Inner projections for two particles on a sphere around a magnetic monopole, with Rydberg-dressed repulsion

Two charged particles on a sphere that is pierced evenly by four flux quanta have H = ½(π₁² + π₂²) + V, with V = 50/(1 + r⁶) along the chord r, for unit radius. The π are kinetic momenta, every Landau level is kept, and there is no Zeeman term. E is the second level with total angular momentum 0, whose states are spatially symmetric.

Bounds are rounded outwards (lower ones down, upper ones up). Gaps come from the printed numbers.

Write the state as f(r) times the free state in the lowest Landau level. On f, H = 2 + K + V, and means ⟨…⟩ have the weight r⁹ on [0, 2]. Here Krᵏ = ¼k(k + 10) rᵏ − k(k + 8) rᵏ⁻², so Kr² = −20 + 6r² and Kr³ = −33r + (39/4)r³. Its levels are 0, 6, 14, 24, … ⟨Krᵏ⟩ = 0 and ⟨r⟩ = 20/11 give ⟨r²⟩ = 10/3, ⟨r³⟩ = 80/13, ⟨r⁴⟩ = 80/7, ⟨r⁵⟩ = 64/3, ⟨r⁶⟩ = 40, ⟨r⁷⟩ = 1280/17, ⟨r⁸⟩ = 1280/9, ⟨r⁹⟩ = 5120/19, ⟨r¹⁰⟩ = 512, ⟨r¹¹⟩ = 20480/21 and ⟨r¹²⟩ = 20480/11.

Schwarz's inequality gives V ≥ |g⟩⟨g|/⟨g²/V⟩ for any g. Choosing g = (K − ε)f makes this weaker repulsion solvable: it lifts as many of K's levels above ε as the quadratic form G = ⟨fg⟩ + ⟨g²/V⟩ has negative directions. Try f = 1 − (3/10)r², with Kf = 6 − (9/5)r² and 1/V = (1 + r⁶)/50:
⟨f²⟩ = ⟨1 − (3/5)r² + (9/100)r⁴⟩ = 1 − 2 + 36/35 = 1/35
⟨(1 + r⁶)f²⟩ = ⟨1 − (3/5)r² + (9/100)r⁴ + r⁶ − (3/5)r⁸ + (9/100)r¹⁰⟩ = 407/525.
So G = (407/26250)(ε − 6)² − (1/35)(ε − 6), negative from 6.000 to 7.843. Hence E − 2 ≥ 7.842.

At ε = 9.506, one of two levels must be lifted:
f = 1 − 2.7712r² + 1.3296r³
g = 45.918 − 43.8768r + 9.7158272r² + 0.3244224r³
⟨fg⟩ ≈ −0.4457847
⟨g²/V⟩ ≈ 0.4457652.
G ≈ −0.0000195 < 0, so E − 2 ≥ 9.506. Bazley's projection on 2, 3, 4, 8 and 16 of K's eigenfunctions gives 8.494, 9.477, 9.5133, 9.519398 and 9.519438871.

Building f from the first n of 1, r², r³, …, with Rayleigh–Ritz in the same, encloses E − 2. Gaps are relative to V's shift of this level, about 3.52.
n | lower | upper | gap | time
3 | 9.506 | 9.528 | 0.63% | 20 ms
4 | 9.506 | 9.525 | 0.54% | 20 ms
6 | 9.51916 | 9.51954 | 0.011% | 20 ms
8 | 9.519422 | 9.519442 | 0.00057% | 30 ms
12 | 9.51943850 | 9.51943890 | 1.1×10⁻⁵% | 70 ms
16 | 9.5194388697 | 9.5194388768 | 2.0×10⁻⁷% | 0.14 s
So, with Bazley's lower bound, 11.519438871 ≤ E ≤ 11.5194388768.